A sum of squares for the Majorana–Hubbard model on an infinite chain of linked squares

The γᵢ are Hermitian, with γᵢγⱼ + γⱼγᵢ = 2δᵢⱼ, and both fermion parities are allowed. A string is a Hermitian product such as iγ₁γ₂, and squares to 1. H is the sum of h over all shifts of the site numbers by multiples of 4. Enclose the ground-state energy per cell, e₀, for
  (a) h = 3iγ₁γ₂ + 3iγ₁γ₃ + 3iγ₂γ₄ + 3iγ₃γ₄ − iγ₄γ₅ + 2γ₁γ₂γ₃γ₄
  (b) h = −iγ₁γ₂ − iγ₁γ₃ + 2iγ₂γ₄ + 2iγ₃γ₄ − iγ₄γ₅ − 2γ₁γ₂γ₃γ₄

Bounds are rounded outwards (lower ones down, upper ones up). Unless stated otherwise, percentages come from the rounded numbers as printed.

(a) Giving each term its own lowest eigenvalue, e₀ ≥ −15. The aim is to write the energy as a constant plus squares A†A, whose means cannot be negative. H is unchanged by shifts. Average the ground state over them, and write ≃ between operators that then have equal means. Take
  A₁ = 3 − iγ₄γ₅ + 3iγ₅γ₆
    A₁² = 19 − 6iγ₄γ₅ + 18iγ₅γ₆ ≃ 19 − 6iγ₄γ₅ + 18iγ₁γ₂
  A₂ = 2 − iγ₁γ₂ + 2iγ₂γ₄ + 2iγ₃γ₄ + γ₁γ₂γ₃γ₄ + 2γ₁γ₄
    A₂†A₂ = 18 + 12iγ₂γ₄ + 10iγ₃γ₄ + 8γ₁γ₂γ₃γ₄ + 12iγ₁γ₃
Let W = 2A₁² + 3A₂†A₂, and compare it with the energy term by term:
operator | coefficient in W | in 12h
iγ₁γ₂ | 2·18 = 36 | 36
iγ₁γ₃ | 3·12 = 36 | 36
iγ₂γ₄ | 3·12 = 36 | 36
iγ₃γ₄ | 3·10 = 30 | 36
iγ₄γ₅ | 2·(−6) = −12 | −12
γ₁γ₂γ₃γ₄ | 3·8 = 24 | 24
1 | 2·19 + 3·18 = 92 | 0
So 12h ≃ W − 92 + 6iγ₃γ₄. As ⟨W⟩ ≥ 0 and no string's mean exceeds 1 in size, e₀ ≥ (−92 − 6)/12 = −49/6 ≥ −8.1667.

For an upper bound, take the state with iγ₁γ₂ = iγ₃γ₄ = −1, repeated every four sites. Only products of the fixed strings have nonzero means, so ⟨iγ₁γ₃⟩ = ⟨iγ₂γ₄⟩ = ⟨iγ₄γ₅⟩ = 0, ⟨γ₁γ₂γ₃γ₄⟩ = −1. This gives ⟨h⟩ = 3·(−1) + 3·(−1) + 2·(−1) = −8.

Hence −8.1667 ≤ e₀ ≤ −8, a gap of 2.1% of the trial energy's depth below the spectrum's mean (at 0). A ring of 16 sites gives −8.064 (uncertified). Of the unrounded lower bound's slack in that ring, in shares rounded to add up, the squares in turn hold 70%, 25%, and the leftover terms 5%.

(b) Term by term, e₀ ≥ −9. Average as before. Take
  A₁ = 5 + 4iγ₁γ₂ + 9iγ₃γ₄ − 4γ₂γ₃ − 3γ₁γ₄ + 2γ₃γ₅
    A₁†A₁ = 151 + 40iγ₁γ₂ + 90iγ₃γ₄ − 96γ₁γ₂γ₃γ₄ − 86iγ₁γ₃ + 96iγ₂γ₄ − 36iγ₄γ₅ − 12γ₁γ₃γ₄γ₅
  A₂ = 1 + iγ₁γ₃ − 6iγ₄γ₅ − 6γ₄γ₆ + 3γ₄γ₇
    A₂†A₂ = 83 + 2iγ₁γ₃ − 12iγ₄γ₅ + 12γ₁γ₃γ₄γ₅ − 72iγ₅γ₆ + 36iγ₅γ₇ ≃ 83 + 38iγ₁γ₃ − 12iγ₄γ₅ + 12γ₁γ₃γ₄γ₅ − 72iγ₁γ₂
Let W = A₁†A₁ + A₂†A₂:
operator | in W | in 48h
iγ₁γ₂ | 40 − 72 = −32 | −48
iγ₁γ₃ | −86 + 38 = −48 | −48
iγ₂γ₄ | 96 | 96
iγ₃γ₄ | 90 | 96
iγ₄γ₅ | −36 − 12 = −48 | −48
γ₁γ₂γ₃γ₄ | −96 | −96
γ₁γ₃γ₄γ₅ | −12 + 12 = 0 | 0
1 | 151 + 83 = 234 | 0
So 48h ≃ W − 234 − 16iγ₁γ₂ + 6iγ₃γ₄. Thus e₀ ≥ (−234 − 16 − 6)/48 = −16/3 ≥ −5.3334.

For an upper bound, start from the state with iγ₁γ₂ = 1, iγ₃γ₄ = −1, repeated every four sites. With c = cos θ and s = sin θ, U = exp(iθG/2) has U†PU = cP + i·sPG if P anticommutes with G. Apply U, with all its repeats, in turn for
  G = iγ₁γ₄, c₁ = 24/25, s₁ = 7/25
  G = iγ₃γ₅, c₂ = 40/41, s₂ = 9/41
Only products of the fixed strings have nonzero means in the starting state, so ⟨iγ₁γ₂⟩ = c₁c₂ = 192/205, ⟨iγ₁γ₃⟩ = −s₁c₂² = −448/1681, ⟨iγ₂γ₄⟩ = −s₁ = −7/25, ⟨iγ₃γ₄⟩ = −c₁c₂ = −192/205, ⟨iγ₄γ₅⟩ = c₁s₂ = 216/1025, ⟨γ₁γ₂γ₃γ₄⟩ = c₂² = 1600/1681. This gives ⟨h⟩ = −192/205 + 448/1681 + 2·(−7/25) + 2·(−192/205) − 216/1025 − 2·(1600/1681) ≤ −5.2176.

Hence −5.3334 ≤ e₀ ≤ −5.2176, a gap of 2.2% of the trial energy's depth below the spectrum's mean (at 0). A ring of 16 sites gives −5.237. The squares hold 24%, 46%, and the leftover terms 30%.